A particle in a convex octagon

The vertices are A(0, 0), B(5, 0), C(10, 2), D(10, 3), E(7, 4), F(2, 5), G(1, 4) and H(0, 2). Bound the lowest eigenvalue λ of the continuum −∇² with hard walls.

Bounds are rounded outwards (lower ones down, upper ones up), and mean energies are rounded up. Gaps and errors come from the printed bounds.

Each side has a linear function d that vanishes on it, and a point's distance from it is d/|∇d|.

side | function | length | value at (3, 2) | length/distance
AB | d₁ = y | 5 | 2 | 5/2
BC | d₂ = 5y + 10 − 2x | √29 | 14 | 29/14
CD | d₃ = 10 − x | 1 | 7 | 1/7
DE | d₄ = 19 − x − 3y | √10 | 10 | 1
EF | d₅ = 27 − x − 5y | √26 | 14 | 13/7
FG | d₆ = x + 3 − y | √2 | 4 | 1/2
GH | d₇ = 2x + 2 − y | √5 | 6 | 5/6
HA | d₈ = x | 2 | 3 | 2/3

The area is S = 35.5, the perimeter P = 25.297, and the last column adds up to Q = 9.5714. As 11d₁ + 2d₅ + d₇ = 56, the inradius is R ≤ 56/(11 + 2√26 + √5) ≤ 2.390. With j = 2.4048255… the first zero of J₀, the classical inequalities for convex regions give:

name | inequality | bound
Hersch | λ ≥ (π/2R)² | 0.4319
Makai | λ ≥ (πP/4S)² | 0.3132
Faber–Krahn | λ ≥ πj²/S | 0.5117
Pólya–Szegő | λ ≤ j²Q/2S | 0.7797
Pólya | λ ≤ (πP/2S)² | 1.253

Next, |∇ψ|² = (1/13)(2∂xψ + 3∂yψ)² + (1/13)(3∂xψ − 2∂yψ)². The longest chords in these directions are (27/17)×(2, 3) (between A and (54/17, 81/17)) and (31/16)×(3, −2) (between F and (125/16, 9/8)). On a chord t×v, the squared derivative along v costs at least π²/t², so λ ≥ π²(289/9477 + 256/12493) ≥ 0.5032.

Barta's bound is the infimum of −∇²φ/φ for a positive φ. With φ = d₁ d₃^0.9 d₄^0.1 d₅^0.9 d₆^0.2 d₇^0.1 d₈^0.9 that ratio is

0.09/d₃² + 0.9/d₄² + 2.34/d₅² + 0.32/d₆² + 0.45/d₇² + 0.09/d₈² + 0.6/(d₁d₄) + 9/(d₁d₅) + 0.4/(d₁d₆) + 0.2/(d₁d₇) − 0.18/(d₃d₄) − 1.62/(d₃d₅) + 0.36/(d₃d₆) + 0.36/(d₃d₇) + 1.62/(d₃d₈) − 2.88/(d₄d₅) − 0.08/(d₄d₆) − 0.02/(d₄d₇) + 0.18/(d₄d₈) − 1.44/(d₅d₆) − 0.54/(d₅d₇) + 1.62/(d₅d₈) − 0.12/(d₆d₇) − 0.36/(d₆d₈) − 0.36/(d₇d₈).

Exact Bernstein coefficients on 16 triangles show it to be at least 0.475. At (3.3, 2.5), where d = (2.5, 15.9, 6.7, 8.2, 11.2, 3.8, 6.1, 3.3), it is 0.4765. This bound is below Faber–Krahn's.

Crouzeix–Raviart elements prove λ₂ ≥ 1.20, so Temple's bound is mean − variance/(1.20 − mean). The trial states are d₁d₂d₃d₄d₅d₆d₇d₈ times a polynomial. The mean energy and variance below belong to the polynomial that is best for Temple, and Rayleigh's upper bound has its own.

degree | terms | mean | variance | Temple | Rayleigh | gap/Rayleigh | time
0 | 1 | 0.8674 | 0.731 | no bound | 0.8674 | – | 10 ms
1 | 3 | 0.8047 | 0.573 | no bound | 0.7934 | – | 10 ms
2 | 6 | 0.7515 | 0.460 | no bound | 0.7268 | – | 20 ms
4 | 15 | 0.7348 | 0.365 | no bound | 0.6940 | – | 30 ms
6 | 28 | 0.7276 | 0.2887 | 0.1164 | 0.6824 | 83% | 50 ms
8 | 45 | 0.7223 | 0.239 | 0.2219 | 0.6776 | 67% | 50 ms

Lehmann–Goerisch with 1131 quintic finite-element functions gives 0.6735684 ≤ λ ≤ 0.6735689. Measured from the latter, Temple's error at degree 8 is about 110 times Rayleigh's. At E, with 172.9°, ψ grows as r^1.04, but these polynomials as r².